Weighted clusters for the spin-1/2 ring-exchange model on a partly bond-decorated trellis lattice, J = (0.6, 0.5, 1), K = 0.5

Spins 1/2 sit on the infinite trellis lattice with an extra site on each bond of one kind. Its 2D cell has four sites (A1, A2, B1, B2), and B2(1,0) is B2 shifted by (1,0) cells. Each cell's seven bonds form three symmetry classes:
class 1, J₁ = 0.6: A1–B2, A1–B2(1,0), A2–B1, A2–B1(1,0) (making chains)
class 2, J₂ = 0.5: A1–A2, A1–A2(1,0) (original bonds, making chains)
class 3, J₃ = 1: A1–A2(0,1) (original bonds, making dimers)
H = Σ J Sᵢ·Sⱼ + K Σ R counts each bond once, with K = 0.5 and ħ = 1. Each cell has a term R on the rings A1–A2–B1(1,0)–A2(1,0) and A1–A2(1,0)–A1(1,0)–B2(1,0). It is the cyclic permutation of the four spins plus its inverse. Bound the ground-state energy per site, e.

Bounds are rounded outwards (lower ones down, upper ones up). Unless stated otherwise, gaps and percentages come from the printed numbers.

Let c₁, c₂, c₃ be the means of ⟨S·S⟩ over each class and r that of ⟨R⟩ over the rings. Then e = 0.6 c₁ + 0.25 c₂ + 0.25 c₃ + 0.25 r. One bond has S·S = −3/4, 1/4 at total spin 0, 1, with levels −0.45, 0.15 in class 1; −0.375, 0.125 in class 2; −0.75, 0.25 in class 3. R lies between −2 and 2. Term by term, e ≥ −0.45 − (1/2) × 0.375 − (1/4) × 0.75 − (1/2) × 1 = −1.3250.

Any state bounds e from above. These repeat a unit along the given cell vectors, perhaps with commuting or disjoint gates on top, so that interval arithmetic can evaluate them on the infinite lattice.
optimized unit | repeated by | e ≤
four unentangled spins | (1,0) (0,1) | −0.275 + 10⁻⁶
one 16-site cluster | (2,0) (1,−2) | −0.4359
one 16-site cluster joined by three 4-site gates | (2,0) (1,−2) | −0.4899

For Anderson's cluster bound, spread one cell's total couplings, 2.4 for c₁, 1 for c₂, 1 for c₃ and 1 for r, over the matching terms in a cluster, to make an operator W. Averaged over its symmetry copies, ⟨W⟩ = 4e in the ground state, so e ≥ λ/4 for its lowest eigenvalue λ. The weights can be tuned, and other terms added with weights that cancel over equivalent places, since neither changes that average. These are six of 50 clusters tried with tuned weights, each the best trade-off of bound and simplicity in its size range, except III, picked as a weaker contrast:
I, a class-1 bond with four of its five neighbours and one further site: A1, B2, A1(−1,0), A2, A2(0,1), A2(1,0), B1(1,0)
II, A1 with its five neighbours and three further sites: A1, A2(0,1), A2, A2(1,0), B1(1,0), B2, B2(1,0), A1(1,0), A1(−1,0)
III, a hexagon with two of its ten neighbours and two further sites: A1, B2, A1(−1,0), A2(−1,1), B1(0,1), A2(0,1), A2, A1(−1,1), A1(0,−1), A2(−1,2)
IV, a class-1 bond with its five neighbours and four further sites: A1, B2, A1(−1,0), A2, B2(1,0), A2(0,1), A2(1,0), B1(1,0), A1(1,0), B1, A2(−1,0)
V, a class-2 bond with its eight neighbours and two further sites: A1, A2, B2, B1(1,0), A1(−1,0), A2(1,0), B1, B2(1,0), A1(0,−1), A2(0,1), A1(1,0), A2(−1,0)
VI, a class-3 bond with its eight neighbours and six further sites: A1, A2(0,1), A2, A1(0,1), A2(1,0), A1(−1,1), B1(1,0), B2(0,1), B2, B1(0,1), B2(1,0), B1(1,1), A1(1,0), A1(−1,0), A2(1,1), A2(−1,1)

The table has certified lower bounds on e, with the number of free weights in brackets. The gap is from a row's best bound to the best trial state's energy, relative to 0.5524, that state's depth below the infinite-temperature energy 0.0625.
cluster | sites | bonds by class | equal weights | tuned weights | added pair terms | added four-site terms | gap | seconds
I | 7 | 4+3+1 | −0.7284 | −0.6869 (6) | −0.6832 (10) | −0.6764 (34) | 34% | 0.1
II | 9 | 6+4+1 | −0.6963 | −0.5907 (4) | −0.5879 (7) | −0.5764 (25) | 16% | 0.4
III | 10 | 4+4+4 | −0.8009 | −0.7767 (1) | −0.7766 (2) | none free | 52% | 0.2
IV | 11 | 8+5+1 | −0.6885 | −0.5845 (14) | −0.5763 (38) | not run | 16% | 1
V | 12 | 8+5+2 | −0.6731 | −0.5731 (6) | −0.5650 (16) | not run | 14% | 0.8
VI | 16 | 12+8+3 | −0.6318 | −0.5794 (5) | −0.5726 (10) | not run | 15% | 23
On V, tuned weights close 55% of the gap from −0.6731 and added pair terms 4.4%. The 9 sites of II beat the 10 of III by 0.2002.

Number the sites of V from 1 to 12. Each row's terms share its weight evenly.
for | terms | equal weight | mean in a ground state of that W | tuned weight
c₁ | 1–3, 2–4 | 0.6 | −0.205 | 1.21
c₁ | 1–8, 2–7 | 0.6 | −0.145 | 1.28
c₁ | 3–5, 4–6 | 0.6 | −0.561 | −0.03
c₁ | 7–12, 8–11 | 0.6 | −0.626 | −0.06
c₂ | 1–2 | 0.2 | 0.087 | 0.3
c₂ | 1–6, 2–5 | 0.4 | 0.019 | 0.54
c₂ | 5–12, 6–11 | 0.4 | −0.144 | 0.16
c₃ | 1–10, 2–9 | 1 | −0.528 | 1
r | 1–2–4–6, 5–2–1–3 | 0.5 | −1.064 | 0.66
r | 1–6–11–8, 5–12–7–2 | 0.5 | −1.355 | 0.34
Equal weights let c₁ be −0.626 on 7–12 but −0.145 on the equivalent 1–8. Tuning gives these two terms the weights −0.030 and 0.64, and both means become −0.315 in a mixture of the tuned W's lowest states. For total Sᶻ = 0, 1, 2, 3, 4, W's lowest levels are −2.2924, −2.2924, −2.2612, −2.2224, −1.9585, and no other sector goes below the least of them. With these rounded weights, interval Cholesky factorization proves W ≥ −2.2925, so e ≥ −0.5732. The table's −0.5731 comes from a separate certificate, with the weights tuned to seven decimals.

That optimum still tells apart operators that the lattice makes equivalent. Added terms equalize the sets (a), (b) and (c) in turn, each the best of up to four tried, using three of the ten further free weights.
set | added terms | mean just before its turn | weight
(a) | S·S on 3–4 | −0.001 | 0.13
(a) | S·S on 3–7, 4–8 | −0.113 | −0.13
(b) | S·S on 1–9, 2–10 | −0.036 | 0.15
(b) | S·S on 5–9, 6–10 | −0.220 | −0.15
(c) | S·S on 1–12, 2–11 | −0.032 | 0.09
(c) | S·S on 5–6 | −0.101 | −0.09
The ten earlier weights are now 1.09, 1.34, −0.13, 0.1, 0.32, 0.41, 0.27, 1, 0.61, 0.39. With this rounding, W ≥ −2.2652, so e ≥ −0.5663, a gain of 0.0069. With unrounded weights, the three steps bring 42%, 47% and 11% of the gain. The table's −0.5650 comes from a separate certificate, with all 16 free weights tuned to seven decimals.

The best lower bound is the table's entry for V with added pair terms, whose certificate isn't printed. So −0.5650 ≤ e ≤ −0.4899, which is 0.2149 to 0.2900 below the unentangled state's −0.275. Diagonalizing 20 sites with periods (3,−1) (2,1) gives an uncertified −0.5168.
uncertified mean | optimum of cluster V | best trial state | difference × coefficient in e
c₁ | −0.3127 | −0.3818 | −0.0415
c₂ | −0.0451 | 0.0393 | 0.0211
c₃ | −0.2223 | −0.2105 | 0.0030
r | −1.2420 | −0.8724 | 0.0924
The last column adds up to 0.0750, which differs from cluster V's gap of 0.0751 owing to rounding.

Retuning cluster V, without added terms, at other values of K gives these bounds, beside its uncertified means:
K | e ≥ | c₁ | c₂ | c₃ | r
−0.1 | −0.4082 | −0.39 | −0.29 | −0.34 | 0.39
0.1 | −0.4000 | −0.40 | −0.20 | −0.40 | −0.27
0.3 | −0.4603 | −0.39 | −0.07 | −0.30 | −0.91
0.7 | −0.7067 | −0.27 | −0.07 | −0.16 | −1.39
0.9 | −0.8480 | −0.25 | −0.09 | −0.12 | −1.43
1.3 | −1.1380 | −0.23 | −0.11 | −0.08 | −1.46
Used as a trial state at another K, the original ground state has energy e + (0.5 r)(K − 0.5), which can't be below that row's bound. Since e ≤ −0.4899, K = 1.3 gives r ≥ (−1.1380 + 0.4899)/0.4 ≥ −1.621 and K = 0.1 gives r ≤ (−0.4000 + 0.4899)/(−0.2) ≤ −0.449.